Three lower bounds compared for a quadratic-plus-quartic potential in two dimensions

(a) A particle in two dimensions has H = −∇² + V with V = 9r⁴ − 4r² (ħ²/2m = 1). E₀ is its lowest energy. Bound E₀ by a solvable potential, by a factorization and by Temple's inequality.
(b) E₀ is its lowest energy with angular momentum ℓ = 1. The rest is as in (a).

Bounds are rounded outwards (lower ones down, upper ones up), and energy variances are rounded up. Gaps, percentages and ratios of misses come from the rounded numbers as printed.

(a) The ground state has no node, so work among radial states. Here ∇²ψ = ψ″ + ψ′/r, with weight r.

The harmonic potential V₀ = 4r² has levels eₙ = 2(4n + 2). Since
  V − V₀ + 16/9 = 9r⁴ − 8r² + 16/9 = 9(r² − 4/9)² ≥ 0
min–max gives E₀ ≥ 4 − 16/9 = 20/9.

For real W(r), integrating ‖ψ′ + Wψ‖² by parts gives H = A†A + U, with A = d/dr + W and U = V + div W − W², where div W = W′ + W/r (it is enough to treat ψ that vanish near r = 0). As A†A ≥ 0, E₀ ≥ inf U, and a number lies under U if the difference can be written with no negative term. With W = kr² + br + a, U = (9 − k²)r⁴ − 2bkr³ − (2ak + b² + 4)r² + (3k − 2ab)r + 2b − a² + a/r, and inf U is largest near a = 0.196, b = 0.690 and k = 2.24. For W = 9r²/4 + 7r/12 + 1/4,
  div W = 27r/4 + 7/6 + 1/(4r) and W² = 81r⁴/16 + 21r³/8 + 211r²/144 + 7r/24 + 1/16
  U = 63r⁴/16 − 21r³/8 − 787r²/144 + 155r/24 + 53/48 + 1/(4r)
  r(U − 10/3) = 63r⁵/16 − 21r⁴/8 − 787r³/144 + 155r²/24 − 107r/48 + 1/4 = (r − 3/4)²[(r − 1/3)²(63r/16 + 3359/2400) + (338/75)(r − 79/312)²] + 5r³/256 + 7r²/4608 ≥ 0
so E₀ ≥ 10/3 > 3.333.

Let E₁ be the next level in this sector. The harmonic potential V₀ = 9r² has levels eₙ = 3(4n + 2). Since
  V − V₀ + 19/4 = 9r⁴ − 13r² + 19/4 = 9(r² − 13/18)² + 1/18 ≥ 0
min–max gives E₁ ≥ 18 − 19/4 = 53/4. If E₁ ≥ ρ, then (H − E₀)(H − ρ) ≥ 0, so a state of mean energy η < ρ and variance σ² gives Temple's bounds η − σ²/(ρ − η) ≤ E₀ ≤ η.

For ψ = (1 + 3r²/2)φ with φ = e^(−9r²/4), (H − 4)ψ = (27r⁶/2 − 219r⁴/8 + 41r²/4 − 1)φ. Averaging over the normalized φ², ⟨rⁿ⁺²⟩/⟨rⁿ⟩ = (n + 2)/9, so ⟨r²⟩ = 2/9, ⟨r⁴⟩ = 8/81, ⟨r⁶⟩ = 16/243, ⟨r⁸⟩ = 128/2187, ⟨r¹⁰⟩ = 1280/19683 and ⟨r¹²⟩ = 5120/59049. Then
  ‖ψ‖² = ⟨9r⁴/4 + 3r² + 1⟩ = 2/9 + 2/3 + 1 = 17/9
  (ψ, (H − 4)ψ) = ⟨81r⁸/4 − 441r⁶/16 − 12r⁴ + 35r²/4 − 1⟩ = 32/27 − 49/27 − 32/27 + 35/18 − 1 = −47/54
  ‖(H − 4)ψ‖² = ⟨729r¹²/4 − 5913r¹⁰/8 + 65673r⁸/64 − 9411r⁶/16 + 2557r⁴/16 − 41r²/2 + 1⟩ = 1280/81 − 11680/243 + 14594/243 − 3137/81 + 2557/162 − 41/9 + 1 = 629/486
so η = 4 + (−47/54)/(17/9) = 361/102 and σ² = (629/486)/(17/9) − (47/102)² < 0.473. Thus E₀ ≥ 361/102 − 0.473/(53/4 − 361/102) > 3.490.

So 3.490 ≤ E₀ ≤ 3.540, a gap of 1.3% of the zero-point energy (3.97). Numerically (uncertified) E₀ ≈ 3.5263. On the same scale the lower bounds 2.222, 3.333 and 3.490 miss it by 33%, 4.9% and 0.91%, and the upper by 0.35%. Here Temple's inequality comes 0.1933/0.0363 ≈ 5.3 times closer than the factorization.

(b) Writing ψ = re^(iθ)f(r) makes f a radial function in 4 dimensions, with ∇²f = f″ + 3f′/r and weight r³.

The harmonic potential V₀ = 9r² has levels eₙ = 3(4n + 4). Since
  V − V₀ + 169/36 = 9r⁴ − 13r² + 169/36 = 9(r² − 13/18)² ≥ 0
min–max gives E₀ ≥ 12 − 169/36 = 263/36.

For real W(r), integrating ‖f′ + Wf‖² by parts gives H = A†A + U, with A = d/dr + W and U = V + div W − W², where div W = W′ + 3W/r (it is enough to treat f that vanish near r = 0). With W = kr² + br + a, U = (9 − k²)r⁴ − 2bkr³ − (2ak + b² + 4)r² + (5k − 2ab)r + 4b − a² + 3a/r, and inf U is largest near a = 0.377, b = 0.641 and k = 2.48. For W = 37r²/15 + 2r/3 + 11/30,
  div W = 37r/3 + 8/3 + 11/(10r) and W² = 1369r⁴/225 + 148r³/45 + 169r²/75 + 22r/45 + 121/900
  U = 656r⁴/225 − 148r³/45 − 469r²/75 + 533r/45 + 2279/900 + 11/(10r)
  r(U − 221/25) = 656r⁵/225 − 148r⁴/45 − 469r³/75 + 533r²/45 − 5677r/900 + 11/10 = (r − 1)²[(r − 1/2)²(656r/225 + 328/225) + 4(r − 151/360)² + 59/3240] + (169/3600)(r − 7/13)² ≥ 0
so E₀ ≥ 221/25 = 8.84.

The harmonic potential V₀ = 16r² has levels eₙ = 4(4n + 4). Since
  V − V₀ + 100/9 = 9r⁴ − 20r² + 100/9 = 9(r² − 10/9)² ≥ 0
min–max gives E₁ ≥ 32 − 100/9 = 188/9.

For f = (1 + 5r²/3)φ with φ = e^(−5r²/2), (H − 9)f = (15r⁶ − 118r⁴/3 + 68r²/3 − 7/3)φ. Averaging over the normalized φ², ⟨rⁿ⁺²⟩/⟨rⁿ⟩ = (n + 4)/10, so ⟨r²⟩ = 2/5, ⟨r⁴⟩ = 6/25, ⟨r⁶⟩ = 24/125, ⟨r⁸⟩ = 24/125, ⟨r¹⁰⟩ = 144/625 and ⟨r¹²⟩ = 1008/3125. Then
  ‖f‖² = ⟨25r⁴/9 + 10r²/3 + 1⟩ = 2/3 + 4/3 + 1 = 3
  (f, (H − 9)f) = ⟨25r⁸ − 455r⁶/9 − 14r⁴/9 + 169r²/9 − 7/3⟩ = 24/5 − 728/75 − 28/75 + 338/45 − 7/3 = −23/225
  ‖(H − 9)f‖² = ⟨225r¹² − 1180r¹⁰ + 20044r⁸/9 − 16678r⁶/9 + 2092r⁴/3 − 952r²/9 + 49/9⟩ = 9072/125 − 33984/125 + 160352/375 − 133424/375 + 4184/25 − 1904/45 + 49/9 = 1127/375
so η = 9 + (−23/225)/3 = 6052/675 and σ² = (1127/375)/3 − (23/675)² < 1.01. Thus E₀ ≥ 6052/675 − 1.01/(188/9 − 6052/675) > 8.881.

So 8.881 ≤ E₀ ≤ 8.966, a gap of 0.91% of the height above the bottom of the well (9.38). Numerically (uncertified) E₀ ≈ 8.9340. On the same scale the lower bounds 7.305, 8.840 and 8.881 miss it by 17%, 1.0% and 0.57%, and the upper by 0.34%. Here Temple's inequality comes 0.094/0.053 ≈ 1.8 times closer than the factorization.